Temple and Schur bounds for Mn₄ as a butterfly

Sites 1, 2 are Mn²⁺ (s = 5/2); sites 3, 4 are Mn³⁺ (s = 2). H = Σ J Sᵢ·Sⱼ over 5 bonds (model values, cm⁻¹):
J = 11 on 1–4
J = 10 on 2–4
J = −4 on 2–3
J = −3 on 1–3
J = 2 on 1–2
Bound E(S), the lowest energy of total spin S, and find the ground state's spin.

Bounds are rounded outwards (lower ones down, upper ones up), and the squared elements w and the terms of Schur's sum are rounded up. Errors and differences come from the printed numbers.

With S(…) summing spins, H is H₀ = 2 S₁·S₂ + 10 S(1,2)·S₄ − 3 S(1,2,4)·S₃ plus V = S₁·S₄ − S₂·S₃ + 3 S₃·S₄. If S(1,2) and S(1,2,4) have spins a and b, H₀ has Kambe's levels ε = −4 a(a+1) + 6.5 b(b+1) − 1.5 S(S+1) − 38.5. Piece by piece,
  S₄·S(1,3) ≥ −2×(9/2 + 1) = −11
  −S₂·S₃ ≥ −(5/2)×2 = −5
  2 S₃·S₄ ≥ −2×2×(2 + 1) = −12
Pairs in several pieces get their full J: 2 + 1 = 3 on 3–4. So V ≥ −11 − 5 − 12 = −28.

By Weyl, a sector's nth level is at least its nth ε − 28; ρ is this bound for n = 2. Its first Kambe state has ⟨H⟩ = η ≥ E, where each bond of V adds J × projection factors × the dot product of the groups it joins. V's squared elements w to other states follow from 6j symbols, and only nonzero ones are listed. Temple gives E ≥ η − Σw/(ρ − η) if η < ρ. The Schur complement gives E ≥ L if L < ρ and Σ w/(ε − 28 − L) ≤ η − L.

S = 5, 15 multiplets: (a, b) = (5, 3) at ε = −125.5, (4, 3) at −85.5, (5, 4) at −73.5, (3, 3) at −53.5, …
  η = −125.5 + 1×(1/2)×(−12) − 1×(3/4)×6 + 3×(−1/2)×6 = −145, and ρ = −113.5.
  To (4, 3) at −85.5: w = (2×1 + 1)²×11/24 = 4.125
  To (5, 4) at −73.5: w = (−1 − 2×3)²×7/4 = 85.75
  To (4, 4) at −33.5: w < 0.01389
  Temple: E ≥ −145 − 89.88889/31.5 ≥ −147.86.
  Schur: L = −147.01 works, as 4.125/33.51 + 85.75/45.51 + 0.01389/85.51 ≤ 0.124 + 1.885 + 0.001 = 2.01 ≤ 2.01.

S = 4, 19 multiplets: (a, b) = (5, 3) at ε = −110.5, (4, 2) at −109.5, (3, 2) at −77.5, (4, 3) at −70.5, …
  η = −110.5 + 1×(1/2)×(−12) − 1×(3/4) + 3×(−1/2) = −118.75, and ρ = −137.5.
  To (4, 2) at −109.5: w < 3.638
  To (4, 3) at −70.5: w = (12×1 + 1)²×11/864 < 2.152
  To (5, 4) at −58.5: w = (−1 − 2×3)²×33/16 < 101.1
  To (4, 4) at −18.5: w < 0.01637
  Temple fails, as η ≥ ρ.
  Schur: L = −137.72 works, as 3.638/0.22 + 2.152/39.22 + 101.1/51.22 + 0.01637/91.22 ≤ 16.537 + 0.055 + 1.974 + 0.001 = 18.567 ≤ 18.97.

S = 6, 10 multiplets: (a, b) = (5, 4) at ε = −91.5, (4, 4) at −51.5, (5, 5) at −26.5, (3, 4) at −19.5, …
  η = −91.5 + 1×(1/2)×(−8) − 1×(11/20)×8 + 3×(−1/10)×8 = −102.3, and ρ = −79.5.
  To (4, 4) at −51.5: w = (5×1 + 2×1)²×7/50 = 6.86
  To (5, 5) at −26.5: w = (−1 − 2×3)²×546/275 < 97.288
  To (4, 5) at 13.5: w < 0.012728
  Temple: E ≥ −102.3 − 104.160728/22.8 ≥ −106.87.
  Schur: L = −104.52 works, as 6.86/25.02 + 97.288/50.02 + 0.012728/90.02 ≤ 0.2742 + 1.945 + 0.0002 = 2.2194 ≤ 2.22.

S = 3, 20 multiplets: (a, b) = (5, 3) at ε = −98.5, (4, 2) at −97.5, (3, 1) at −91.5, (2, 1) at −67.5, …
  η = −98.5 + 1×(1/2)×(−12) − 1×(3/4)×(−3) + 3×(−1/2)×(−3) = −97.75, and ρ = −125.5.
  To (4, 2) at −97.5: w < 3.929
  To (4, 3) at −58.5: w = (4×1 − 1)²×11/96 < 1.032
  To (5, 4) at −46.5: w = (−1 − 2×3)²×25/16 < 76.57
  To (4, 4) at −6.5: w < 0.01241
  Temple fails, as η ≥ ρ.
  Schur: L = −125.65 works, as 3.929/0.15 + 1.032/39.15 + 76.57/51.15 + 0.01241/91.15 ≤ 26.194 + 0.027 + 1.497 + 0.001 = 27.719 ≤ 27.9.

Diagonalization certifies −146.35914 ≤ E(5) ≤ −146.35913. Errors from that upper end, relative to η − E ≈ −145 + 146.35913 = 1.35913, with Schur and Ritz keeping the lowest Kambe states exactly:
  Weyl: ≥ −153.5 (525%)
  Temple: ≥ −147.86 (110%)
  1 state: ≥ −147.01 (48%), ≤ −145 (100%)
  2 states: ≥ −146.95 (43%), ≤ −145.08 (94%)
  3 states: ≥ −146.3652 (0.45%), ≤ −146.337 (1.6%)
  5 states: ≥ −146.3632 (0.30%), ≤ −146.342 (1.3%)
  9 states: ≥ −146.35916 (<0.01%), ≤ −146.35902 (<0.01%)
Second-order perturbation theory, −145 − 4.125/40 − 85.75/52 − 0.01389/92 ≈ −146.75, is too low by 29% of η − E.

For other spins Weyl gives E(2) ≥ −117.5 from (5, 3), E(1) ≥ −111.5 from (5, 3), E(0) ≥ −107.5 from (4, 2), and no less for the rest. So S = 5 is lowest, by between −137.72 + 146.35913 = 8.63913 and −118.75 + 146.35914 = 27.60914 cm⁻¹.